The low levels of an electron and 7 charges in a centred stretched octahedron

Centre 1 (charge 4) is at (0,0,0); centres 2–5 (charge −0.1) are at height z = 0, 4 from the z axis, at azimuths 0°, 90°, 180° and 270°; centre 6 (charge −0.1) is at (0,0,5); centre 7 (charge −0.1) is at (0,0,−5). They are held fixed. An electron in ℝ³, at distances r₁, …, r₇ from them, has H = −½Δ − 4/r₁ + 0.1/r₂ + … + 0.1/r₇ in atomic units. Which levels lie below −0.5, and in what order?

Bounds are rounded outwards (lower ones down, upper ones up). Gaps come from the printed bounds.

The point group D₄h makes the sites within {2–5} and {6,7} equivalent. Its 10 symmetry sectors are named here by a function that belongs to each, about the centroid, (s) being the invariant one and φ the azimuth; (x,y) and (xz) are 2-fold. The second level of (s) is called 2(s). One s orbital on each of the 7 sites spans 3×(s), (x,y), (z) and (x²−y²), and the 21 p orbitals span 2×(s), 4×(x,y), 3×(z), (xy), 2×(xz), (x²−y²), (z(x²−y²)) and (sin 4φ).

Charge 4 alone has shells at −8, −2 and −8/9, and the others add 0.140 at its site. First-order perturbation theory within each shell is uncertified, and its states, described in brackets, needn't resemble the true ones. Matched to each sector's levels by rank, it puts 1(s) (1s) near −7.860, 1(z) (2p) near −1.861, 2(s) (2s) near −1.860, 1(x,y) (2p) near −1.859, 2(z) (3p) near −0.7562, 3(s) (mostly 3s) near −0.7555, 1(xz) (3d) near −0.7543, 1(xy) (3d) near −0.7520, 2(x,y) (3p) near −0.7501, 4(s) (mostly 3d) near −0.7466 and 1(x²−y²) (3d) near −0.7417.

By Birman–Schwinger, the levels below −(1)²/2 are as many as the eigenvalues above 1 of Σ ZᵢPᵢₙ/n, where Zᵢ is site i's charge and Pᵢₙ projects on its shell n of Sturmians (hydrogen orbitals with exponent 1) in the inner product of −½Δ + 0.5. Past shell N, 0 ≤ 1/n ≤ 1/(N+1). The count is largest with 1/(N+1) for the charge 4 and 0 for the negative ones, and smallest the other way round. The larger count is finite once 4/(N+1) < 1, from N = 4 on. Interval arithmetic gives these numbers of levels in each sector, and of states in all:
N | (s) | (x,y) | (z) | (xy) | (xz) | (x²−y²) | others | states | time
2 | ≥2 | ≥1 | ≥1 | ≥0 | ≥0 | ≥0 | ≥0 | ≥5 | 20 ms
3 | ≥4 | ≥2 | ≥2 | ≥1 | ≥1 | ≥1 | ≥0 | ≥14 | 30 ms
4 | 4 | 2 | 2 | 1 | 1 | 1 | 0 | 14 | 70 ms
So exactly 14 states, not counting spin, lie below −0.5.

Moving the exponent from 1 until a count changes encloses each level E.
level | N=4 (0.3 s) | N=8 (0.6 s) | N=12 (4.3 s) | functions | last gap/(−E)
1(s) | [−8.00, −7.52] | [−8.00, −7.73] | [−7.94, −7.80] | 395 | 2%
2(s) | [−1.97, −1.75] | [−1.884, −1.814] | [−1.881, −1.835] | 395 | 3%
3(s) | [−0.844, −0.711] | [−0.772, −0.744] | [−0.763, −0.748] | 395 | 2%
4(s) | [−0.817, −0.697] | [−0.763, −0.729] | [−0.753, −0.738] | 395 | 2%
1(x,y) | [−1.99, −1.76] | [−1.912, −1.837] | [−1.878, −1.852] | 616 | 1%
2(x,y) | [−0.813, −0.697] | [−0.776, −0.733] | [−0.765, −0.743] | 616 | 3%
1(z) | [−2.00, −1.76] | [−1.913, −1.839] | [−1.880, −1.853] | 341 | 1%
2(z) | [−0.816, −0.702] | [−0.782, −0.739] | [−0.771, −0.749] | 341 | 3%
1(xy) | [−0.843, −0.714] | [−0.773, −0.747] | [−0.7570, −0.7509] | 284 | 0.8%
1(xz) | [−0.845, −0.716] | [−0.775, −0.749] | [−0.7593, −0.7532] | 517 | 0.8%
1(x²−y²) | [−0.833, −0.702] | [−0.764, −0.736] | [−0.7473, −0.7408] | 326 | 0.9%
Of 47 pairs of levels in different sectors, these columns order 24, 24 and 29. N = 12 proves 1(s) < (2(s), 1(z), 1(x,y), not fully ordered) < (2(z), 2(x,y), 3(s), 1(xz), 1(xy), 4(s), 1(x²−y²), not fully ordered).

The counts are also what Lehmann's method needs. If (H−λ)(H+0.5) is negative on the span of m independent trial functions of a sector, the top m of its counted levels lie above λ. With Ritz's upper bounds, even-tempered s, p, d and f Gaussians of that symmetry give
1(s) in [−7.86032, −7.85998], 2(s) in [−1.86032, −1.85998], 3(s) in [−0.75659, −0.75585] and 4(s) in [−0.74761, −0.74701] (180 functions, 28 s);
1(x,y) in [−1.85957, −1.85942] and 2(x,y) in [−0.75119, −0.75078] (162 functions, 60 s);
1(z) in [−1.86128, −1.86112] and 2(z) in [−0.75697, −0.75645] (113 functions, 22 s);
1(xy) in [−0.75280, −0.75215] (54 functions, 11 s);
1(xz) in [−0.75505, −0.75443] (86 functions, 35 s);
1(x²−y²) in [−0.74258, −0.74211] (97 functions, 16 s).
Taking the better of each pair of bounds, 1(s) < 1(z) < 2(s) < 1(x,y) < (2(z), 3(s), overlapping) < 1(xz) < 1(xy) < 2(x,y) < 4(s) < 1(x²−y²).

The first excitation, to 1(z), costs between 5.99 and 6.00. Among the pairs of levels in different sectors that the first-order estimate orders, these bounds confirm 46 and reverse none.

With all lengths times 1.5, N = 12 gives 1(s) in [−8.00, −7.81], 1(z) in [−1.943, −1.891], 2(s) in [−1.923, −1.875], 1(x,y) in [−1.942, −1.890], 2(z) in [−0.815, −0.785], 3(s) in [−0.810, −0.792], 1(xz) in [−0.810, −0.793], 1(xy) in [−0.809, −0.791], 2(x,y) in [−0.812, −0.782], 4(s) in [−0.802, −0.778] and 1(x²−y²) in [−0.807, −0.789]. These enclosures don't show that any pair changes order.